The scattering parameter of the cut and shifted Coulomb potential in the d wave, bounded by its Born series

In the continuum in three dimensions, H = −∇² + g v(r) (ħ = 1, mass ½), with v(r) = 1/r − 1 for r < 1 and v = 0 beyond. At zero energy and ℓ = 2 the radial function R approaches r² − a/r³. How tightly do N Born terms confine a at g = −32 and g = 400, and what changes with ℓ = 3?

Bounds are rounded outwards (lower ones down, upper ones up), as is the limit on the eigenvalues x, but coefficients in formulas go to the nearest. Percentages, except shares of μ, come from the printed numbers.

Expand R/r² = Σ(−g)ⁿfₙ from the free solution f₀ = 1. Later orders are bounded and solve −fₙ₊₁″ − 6fₙ₊₁′/r = v fₙ with fₙ₊₁′(1) = −5fₙ₊₁(1). Then a = m₀g − m₁g² + m₂g³ − …, with mₙ = fₙ₊₁(1).

v f₀ = 1/r − 1
f₁ = 1/10 − r/6 + r²/14
m₀ = 1/210 ≈ 0.004761905
v f₁ = 1/(10r) − 4/15 + 5r/21 − r²/14
f₂ = 71/12600 − r/60 + 2r²/105 − 5r³/504 + r⁴/504
m₁ = 1/12600 ≈ 0.00007936508
v f₂ = 71/(12600r) − 281/12600 + r/28 − 73r²/2520 + r³/84 − r⁴/504
f₃ = 181/756000 − 71r/75600 + 281r²/176400 − r³/672 + 73r⁴/90720 − r⁵/4200 + r⁶/33264
m₂ = 311/174636000 ≈ 1.780847×10⁻⁶
v f₃ = 181/(756000r) − 33/28000 + 67r/26460 − 1087r²/352800 + 13r³/5670 − 473r⁴/453600 + 223r⁵/831600 − r⁶/33264
f₄ = 6469/748440000 − 181r/4536000 + 33r²/392000 − 67r³/635040 + 1087r⁴/12700800 − 13r⁵/283500 + 43r⁶/2721600 − 223r⁷/69854400 + r⁸/3459456
m₃ = 509/11351340000 ≈ 4.484052×10⁻⁸
m₄ ≈ 1.190091×10⁻⁹, m₅ ≈ 3.242178×10⁻¹¹, m₆ ≈ 8.953614×10⁻¹³

These are moments of a positive measure μ on the eigenvalues x of the Birman–Schwinger kernel K = √v (−∇²)⁻¹ √v, and a = ∫ g dμ/(1 + gx). Here Tr K = 1/10 = 0.1 and Tr K³ = 1/36000 ≈ 0.000027778, which exceeds each x³, so 0 < x < 1/33. For g > −33, Jensen's inequality for dμ shows that (g/210)/(1 + g/60) is below a for repulsion and above it for attraction. For x dμ it gives a ≤ g/210 − (g²/12600)/(1 + 311g/13860). For (1 − 33x)dμ, whose mean is (m₁ − 33m₂)/(m₀ − 33m₁) = 109/11340, it gives a ≥ (81g/25810)/(1 + 109g/11340) + (88g/54201)/(1 + g/33). With m₀m₂ − m₁² = 1/458419500, m₀m₃ − m₁m₂ = 59/817296480000 and m₁m₃ − m₂² ≈ 3.8736×10⁻¹³, the two-point Gauss rule sharpens the first formula to (g/210 + 41g²/524160)/(1 + 413g/12480 + 6143g²/34594560). Decimals are shown rounded, while these formulas, the Born sums and the bounds use unrounded ones. The tables use such rules for N moments, fixing nodes at the ends of the range as needed (Radau, Lobatto), and gaps are relative to a as found by direct integration.

At g = −32 the sector has no bound state, since 32 < 33:
N | Born sum | lower | upper | gap
1 | −0.1524 | −5.03 | −0.152 | 686%
2 | −0.2337 | −2.84 | −0.326 | 354%
3 | −0.2920 | −1.86 | −0.440 | 200%
4 | −0.3390 | −1.567 | −0.588 | 138%
5 | −0.3790 | −1.306 | −0.663 | 90%
6 | −0.4138 | −1.097 | −0.7015 | 56%
7 | −0.4445 | −0.857 | −0.7091 | 21%
Direct integration (uncertified) gives −0.7111, so the four-term sum misses by 52% and the Gauss rule by 17%.

At g = 400 the series diverges, its radius being below m₀/m₁ ≈ 60.00:
N | Born sum | lower | upper | gap
1 | 1.905 | 0.145 | 1.91 | 467%
2 | −10.79 | 0.248 | 0.937 | 182%
3 | 103.2 | 0.308 | 0.632 | 86%
4 | −1045 | 0.338 | 0.493 | 41%
5 | 11140 | 0.352 | 0.427 | 20%
6 | −121700 | 0.368 | 0.411 | 11%
7 | 1345000 | 0.3704 | 0.3867 | 4.3%
Direct integration (uncertified) gives 0.3781, so the upper bound has 74% of the slack at N = 4. The hard sphere's a ≤ 1 beats the upper bound up to N = 1.

With ℓ = 3, R approaches r³ − a/r⁴, R/r³ = Σ(−g)ⁿfₙ, f₀ = 1 and −fₙ₊₁″ − 8fₙ₊₁′/r = v fₙ with fₙ₊₁′(1) = −7fₙ₊₁(1):
v f₀ = 1/r − 1
f₁ = 1/14 − r/8 + r²/18
m₀ = 1/504 ≈ 0.001984127
v f₁ = 1/(14r) − 11/56 + 13r/72 − r²/18
f₂ = 59/21168 − r/112 + 11r²/1008 − 13r³/2160 + r⁴/792
m₁ = 1/64680 ≈ 0.00001546073
v f₂ = 59/(21168r) − 31/2646 + 5r/252 − 16r²/945 + 173r³/23760 − r⁴/792
f₃ = 1079/13582800 − 59r/169344 + 31r²/47628 − r³/1512 + 4r⁴/10395 − 173r⁵/1425600 + r⁶/61776
m₂ = 1319/7628100480 ≈ 1.729133×10⁻⁷
m₃ = 241/106793406720
Now Tr K = 1/14 ≈ 0.071429 and Tr K² = 5/10584 ≈ 0.00047241, so 0 < x < 1/46. For g > −46, 0.00174678g/(1 + 28631g/4855032) + 0.000237343g/(1 + g/46) ≤ a ≤ g/504 − (g²/64680)/(1 + 1319g/117936). At g = −32 that is −0.0939 ≤ a ≤ −0.0881, around the integrated −0.08941, a gap of 6.5% instead of 200%. The Gauss rule (g/504 + 0.0000189443g²)/(1 + 109g/6286 + 0.0000479695g²) gives a ≤ −0.08921. Numerically, the largest x is 1/63.78 instead of 1/35.63, and its share of μ 22% instead of 38%.